Moment hierarchy for the transverse-field Ising ferromagnet on a five-coordinated tetragonal net, J = (−1, −0.3, −1), h = 3

Spins 1/2 with Pauli matrices X, Y, Z sit on an infinite five-coordinated tetragonal net. Its 3D cell has eight sites (A1 to A8), and A7(1,1,1) is A7 shifted by (1,1,1) cells. Each cell's 20 bonds form three symmetry classes:
class 1, J₁ = −1: A1–A3, A1–A4, A2–A5, A2–A7, A3–A6, A4–A6, A5–A8, A7–A8 (making squares)
class 2, J₂ = −0.3: A1–A7(1,1,1), A2–A4(0,0,1), A3–A8(0,0,−1), A5–A6(−1,−1,−1) (making dimers)
class 3, J₃ = −1: A1–A2, A1–A8(0,1,0), A2–A6(−1,0,0), A3–A5(1,1,0), A3–A7(0,1,0), A4–A5(1,0,0), A4–A7, A6–A8(1,1,0) (making squares)
H = Σ J ZᵢZⱼ − h Σ Xᵢ counts each bond once, with h = 3. Bound the ground-state energy per site, e.

Bounds and proved ranges are rounded outwards (lower ends down, upper ends up), and a tiny safety margin can shift even round values. Gaps and percentages come from the printed numbers.

Let z₁, z₂, z₃ be the means of ⟨ZZ⟩ over each class and x that of ⟨X⟩ over the sites. Then e = −z₁ − 0.15 z₂ − z₃ − 3x. A site's X term anticommutes with its half of its bonds, of norm 2.15. Their squares add, so e ≥ −√(3² + 2.15²) ≥ −3.6909.

Any state bounds e from above. These repeat a unit along the given cell vectors, perhaps with commuting or disjoint gates on top, so that interval arithmetic can evaluate them on the infinite lattice.
optimized unit | repeated by | e ≤
eight unentangled spins | (1,0,0) (0,1,0) (0,0,1) | −3.1965
eight spins with 20 commuting gates exp(−iθSᶻSᶻ), one a bond, in local axes | (1,0,0) (0,1,0) (0,0,1) | −3.2338
one 16-site cluster | (1,1,0) (1,0,1) (0,1,1) | −3.2248
one 16-site cluster joined by three 4-site gates | (1,1,0) (1,0,1) (0,1,1) | −3.2367

The matrix ⟨P†Q⟩ over any list of operators is positive semidefinite in every state. A ground state averaged over symmetries keeps its energy, so entries can be equated under translations and 16 point operations, and many vanish or coincide by spin symmetries and time reversal. Optimizing over the remaining entries, or moments, is a semidefinite program, whose dual certificate is verified in interval arithmetic. The list is centred on A1, with 1 included, and reach is the sum of an operator's sites' distances from the centre, in bonds. For example, with A1, A3, A7(1,1,1), A2 as sites 0 to 3, the matrix's real part includes
P \ Q | Z₀ | Z₁ | Z₂ | Z₃ | iY₀
Z₀ | 1 | z₁ | z₂ | z₃ | x
Z₁ | z₁ | 1 | ⟨Z₁Z₂⟩ | ⟨Z₁Z₃⟩ | 0
Z₂ | z₂ | ⟨Z₁Z₂⟩ | 1 | ⟨Z₂Z₃⟩ | 0
Z₃ | z₃ | ⟨Z₁Z₃⟩ | ⟨Z₂Z₃⟩ | 1 | 0
iY₀ | x | 0 | 0 | 0 | 1

rung | operators added (how many) | moments | e ≥ | relative gap to −3.2367 | uncertified z₁, z₂, z₃, x | seconds
1 | X, Y, Z to reach 1 (18); H's own bond strings to reach 1 (5) | 38 | −3.3730 | 4.2% | 0.49, 0.44, 0.49, 0.77 | <0.1
2 | X, Y, Z to reach 2 (66); H's own bond strings to reach 5 (85) | 790 | −3.2937 | 1.8% | 0.48, 0.40, 0.48, 0.76 | 0.3
3 | other Pauli strings on bonds to reach 1 (40) | 1306 | −3.2717 | 1.1% | 0.45, 0.38, 0.45, 0.77 | 0.8
4 | X, Y, Z to reach 4 (402) | 3614 | −3.2543 | 0.54% | 0.46, 0.39, 0.46, 0.76 | 14

Starting from rung 3's −3.2717, each group of operators is either dropped or extended by one shell, and the extensions' gains were used to choose rung 4:
operators | e ≥ if dropped | next reach (how many) | moments | e ≥ if extended
X, Y, Z | −3.3377 | 3 (183) | 2177 | −3.2582
H's own bond strings | −3.2718 | 7 (220) | 2597 | −3.2716
other Pauli strings on bonds | −3.2937 | not run | – | –
Dropping X, Y, Z costs most, 0.066 or 189% of that rung's gap. Of the extensions that were run, that of X, Y, Z gains most, 0.0135 or 39% of that rung's gap.

Rung 4 raises the −3.6909 found by hand to −3.2543, with a separate certificate that isn't printed. So −3.2543 ≤ e ≤ −3.2367, which is 0.0402 to 0.0578 below the unentangled state's −3.1965. Quantum Monte Carlo on 1728 sites at temperature 1/10 gives an uncertified −3.2393 ± 0.0008. Minimizing and maximizing a mean under rung 3 and e ≤ −3.2367 bounds it too.
symmetry-averaged mean | rung 4, uncertified | best trial state | proved range
z₁ | 0.456 | 0.456 | 0.242 to 0.627
z₂ | 0.389 | 0.398 | 0.017 to 0.606
z₃ | 0.455 | 0.456 | not run
x | 0.762 | 0.755 | 0.634 to 0.903
ZZ on A1–A6 (2 steps) | 0.411 | not run | 0.142 to 0.620
ZZ on A1–A7 (2 steps) | 0.410 | not run | 0.163 to 0.613
ZZ on A1–A5(1,1,1) (3 steps) | 0.371 | not run | −0.049 to 0.627
ZZ on A1–A8 (3 steps) | 0.385 | not run | not run
ZZ on A1–A3(0,0,1) (4 steps) | 0.367 | not run | not run

At other values of h, rung 3 and a state with commuting gates, its repeating unit and angles chosen afresh for each row, give these bounds, beside the rung's uncertified means:
h | e ≥ | e ≤ | relative gap | z₁ | z₂ | z₃ | x | ZZ on A1–A6
0 | −2.1501 | −2.1499 | 0.0093% | 1.00 | 1.00 | 1.00 | 0.00 | 1.00
1 | −2.2680 | −2.2667 | 0.057% | 0.94 | 0.94 | 0.94 | 0.24 | 0.94
2 | −2.6361 | −2.6223 | 0.53% | 0.76 | 0.75 | 0.76 | 0.50 | 0.76
4 | −4.1486 | −4.1230 | 0.62% | 0.18 | 0.08 | 0.18 | 0.94 | 0.11
5 | −5.1101 | −5.0997 | 0.20% | 0.12 | 0.04 | 0.12 | 0.97 | 0.05
7 | −7.0753 | −7.0721 | 0.045% | 0.08 | 0.02 | 0.08 | 0.99 | 0.02